Choosing moments to bound the energy of a 12-site piece of the triangular lattice in the Hubbard model

The sites, with one orbital each, lie on a triangular grid:

     1
   2   3   4   5
 6       7       8
   9  10  11      12

The 15 nearest-neighbour bonds are 1–2–3–4–5, 9–10–11, 1–3, 2–6, 3–7, 4–7, 5–8, 6–9, 7–10, 7–11 and 8–12. The Hamiltonian is H = −t Σ hᵢⱼ + U Σ nᵢ↑nᵢ↓, where hᵢⱼ = Σσ (c†ᵢσ cⱼσ + h.c.) hops along a bond. Here t = −1 and U = 4, so energies are in units of |t|.

E₀ is the lowest energy of this finite lattice model with 12 electrons. Which of 11 families of constraints raise a lower bound on it most?

Bounds are rounded outwards (lower ones down, upper ones up). Unless stated otherwise, gaps and percentages come from the printed numbers.

The one-electron levels are −2, −1.859, −1.532, −1.282, −1.138, −0.347, −0.207, 0.552, 1.302, 1.672, 1.879 and 2.961, so 12 free electrons close a shell below a gap of 0.140, at a total of −16.32. With the interaction, the best determinant found, which breaks spin symmetry with |n↑ − n↓| up to 0.87, gives E₀ ≤ −5.940, and a Lanczos vector of spin 0 over 853,776 determinants gives E₀ ≤ −7.491. Their difference, 1.551, serves as the correlation energy.

A ground state makes the matrix ⟨A†B⟩ positive semidefinite for A, B in any list of operators, and has ⟨A†(Σnᵢ − 12)⟩ = 0, so the least ⟨H⟩ under these conditions is a lower bound. The first list has 1, cᵢσ, nᵢ, nᵢ↑nᵢ↓, cᵢ↑cᵢ↓, the spins Sᵢ and their adjoints. Averaging over spin rotations and the symmetry (1↔11, 2↔10, 3↔7, 6↔9) leaves 278 unknown moments, and the bound is −15.951. No state has the optimal moments found. They make site 8 empty, single and double with probabilities p₀ = 0.000, p₁ = 1.000 and p₂ = 0.000, for which Cauchy–Schwarz limits √(⟨h₅₈⟩² + ⟨h₈,₁₂⟩²) to √(8p₁)(√p₀ + √p₂) = 0.00, yet they have √(1.119² + 1.609²) = 1.96.

At site 2 the equations of motion are
  [c₂↑, H] = c₁↑ + c₃↑ + c₆↑ + 4n₂↓c₂↑,
  [n₂↓c₂↑, H] = 4n₂↓c₂↑ + (n₂↓c₁↑ − S⁻₂c₁↓ + c†₁↓c₂↑c₂↓) + (n₂↓c₃↑ − S⁻₂c₃↓ + c†₃↓c₂↑c₂↓) + (n₂↓c₆↑ − S⁻₂c₆↓ + c†₆↓c₂↑c₂↓).
They suggest some of these 11 candidates, each taken together with adjoints, spin-rotated images and i ↔ j:
- Hubbard operators: nᵢ↓cᵢ↑ on the 12 sites
- bond hops: c†ᵢσ cⱼσ′ on the 15 bonds
- spin-dressed electrons: Sᶻᵢcⱼ↑ + S⁻ᵢcⱼ↓ on the 15 bonds
- charge-dressed electrons: nᵢcⱼ↑ on the 15 bonds
- pair-dressed holes: c†ⱼ↓cᵢ↑cᵢ↓ on the 15 bonds
- exchange operators: Sᵢ·Sⱼ on the 15 bonds
- distant spin dressings: Sᶻᵢcₖ↑ + S⁻ᵢcₖ↓ on the 18 pairs i, k two bonds apart
- distant pairs: cᵢσ cₖσ′ on the 18 pairs i, k two bonds apart
- two-site density matrices: ρ ⪰ 0 on the 15 bonds
- three-site density matrices: ρ ⪰ 0 on the 21 connected triples
- stationarity conditions: ⟨[H, A†B]⟩ = 0, true of any eigenstate, for A and B of the form cᵢ↑ or nᵢ↓cᵢ↑

Each round tries every candidate left. The table gives the share of the remaining gap that it closes, and the best is kept. A row ends when its family is kept, and too large means over 3500 moments. Nothing tried in round 6 reaches 2%, so we stop there. Figures for sets whose bounds aren't printed use unrounded values.

candidate | round 1 | round 2 | round 3 | round 4 | round 5 | round 6
Hubbard operators | 79%
bond hops | 78% | 13% | 7% | 1% | 3%
spin-dressed electrons | 0% | 57%
charge-dressed electrons | 56% | 20% | 7% | 4% | too large | too large
pair-dressed holes | 44% | 7% | 5% | 5%
exchange operators | 0% | 0% | <0.1% | <0.1% | 0.1% | too large
distant spin dressings | 0% | 16% | 33%
distant pairs | 4% | 0% | 8% | 0% | <0.1% | too large
two-site density matrices | 36% | 1% | 0.4% | 0.2% | 1% | 0.4%
three-site density matrices | 76% | 32% | 17% | 4% | too large | too large
stationarity conditions | 0% | <0.1% | 1% | 0.3% | 2% | too large

round | added | moments | largest block | seconds for the kept set | E₀ ≥ | gap/correlation energy
1 | Hubbard operators | 388 | 16 | 0.1 | −9.247 | 113%
2 | spin-dressed electrons | 898 | 34 | 0.6 | −8.244 | 49%
3 | distant spin dressings | 1963 | 54 | 3.8 | −7.998 | 33%
4 | pair-dressed holes | 3134 | 72 | 11 | −7.972 | 31%
5 | bond hops | 3460 | 72 | 17 | −7.957 | 30%

The spin-dressed electrons work together with the Hubbard operators: they raise the bound by under 0.001 in round 1, but by 1.003 in round 2. Once the Hubbard operators are in, the gain from bond hops falls from 6.631 to 0.224. Leaving one family out of the final set multiplies its gap by 2.4 (Hubbard operators), 2.3 (spin-dressed electrons), 1.38 (distant spin dressings), 1.08 (pair-dressed holes) and 1.03 (bond hops).

Here are some uncertified moments of the optima found, beside the symmetry-averaged trial state's. Spin correlations are left out where the energy needn't fix them yet.

moment | round 1 | round 2 | round 5 | trial state
⟨n₁⟩ | 0.994 | 1.004 | 1.006 | 1.029
⟨n₂⟩ | 1.008 | 1.007 | 1.008 | 1.006
⟨n₃⟩ | 1.025 | 1.052 | 1.050 | 1.035
⟨n₄⟩ | 0.991 | 0.996 | 0.989 | 0.982
⟨n₅⟩ | 0.989 | 0.970 | 0.969 | 0.951
⟨n₁↑n₁↓⟩ | 0.069 | 0.091 | 0.094 | 0.107
⟨n₂↑n₂↓⟩ | 0.105 | 0.120 | 0.122 | 0.121
⟨n₃↑n₃↓⟩ | 0.127 | 0.163 | 0.164 | 0.158
⟨n₄↑n₄↓⟩ | 0.097 | 0.117 | 0.118 | 0.114
⟨n₅↑n₅↓⟩ | 0.079 | 0.082 | 0.086 | 0.089
⟨h₁₂⟩ | −0.935 | −0.848 | −0.826 | −0.789
⟨h₁₃⟩ | −0.862 | −0.872 | −0.875 | −0.868
⟨h₂₃⟩ | −0.744 | −0.652 | −0.634 | −0.522
⟨h₂₆⟩ | −0.954 | −1.034 | −1.016 | −1.079
⟨h₃₄⟩ | −0.804 | −0.769 | −0.735 | −0.581
⟨S₁·S₂⟩ | – | −0.263 | −0.234 | −0.220
⟨S₁·S₃⟩ | – | −0.276 | −0.250 | −0.251
⟨S₂·S₃⟩ | – | −0.089 | −0.064 | −0.022
⟨S₂·S₆⟩ | – | −0.345 | −0.295 | −0.358

The mean occupations per one-electron orbital, each rounded on its own, are:

level | round 1 | round 2 | round 5 | trial state
−2.000 | 1.860 | 1.862 | 1.836 | 1.816
−1.859 | 1.859 | 1.834 | 1.816 | 1.786
−1.532 | 1.767 | 1.843 | 1.810 | 1.818
−1.282 | 1.721 | 1.771 | 1.760 | 1.720
−1.138 | 1.686 | 1.720 | 1.711 | 1.653
−0.347 | 1.141 | 0.953 | 0.984 | 0.920
−0.207 | 1.063 | 1.005 | 1.082 | 1.152
0.552 | 0.446 | 0.375 | 0.336 | 0.402
1.302 | 0.189 | 0.198 | 0.205 | 0.225
1.672 | 0.132 | 0.157 | 0.176 | 0.186
1.879 | 0.090 | 0.164 | 0.169 | 0.200
2.961 | 0.043 | 0.120 | 0.115 | 0.121

With the multipliers checked in interval arithmetic, the families kept give −7.957 ≤ E₀ ≤ −7.491. For other values of U, here is the bracket with the first list and Hubbard operators, and the share of it that one more family closes.

U | −8 | −2 | 1 | 2 | 8 | 16
E₀ ≤ | −52.666 | −23.401 | −13.427 | −11.044 | −4.212 | −2.177
E₀ ≥ | −54.167 | −24.085 | −13.861 | −11.960 | −6.147 | −3.519
bond hops | 4% | 3% | 4% | 8% | 14% | 13%
spin-dressed electrons | 16% | 27% | 56% | 56% | 65% | 73%
charge-dressed electrons | 41% | 28% | 16% | 17% | 20% | 16%
pair-dressed holes | 22% | 15% | 8% | 7% | 7% | 4%
exchange operators | 0% | 0% | 0% | 0% | 0% | 0%
distant spin dressings | 2% | 17% | 34% | 24% | 12% | 7%
distant pairs | 0% | 0% | 0% | 0% | 0% | 0%
two-site density matrices | 1% | 0.2% | 0.1% | 0.1% | 2% | 3%
three-site density matrices | 39% | 25% | 29% | 28% | 41% | 49%
stationarity conditions | 1% | 0.3% | <0.1% | 0.1% | 0% | 0%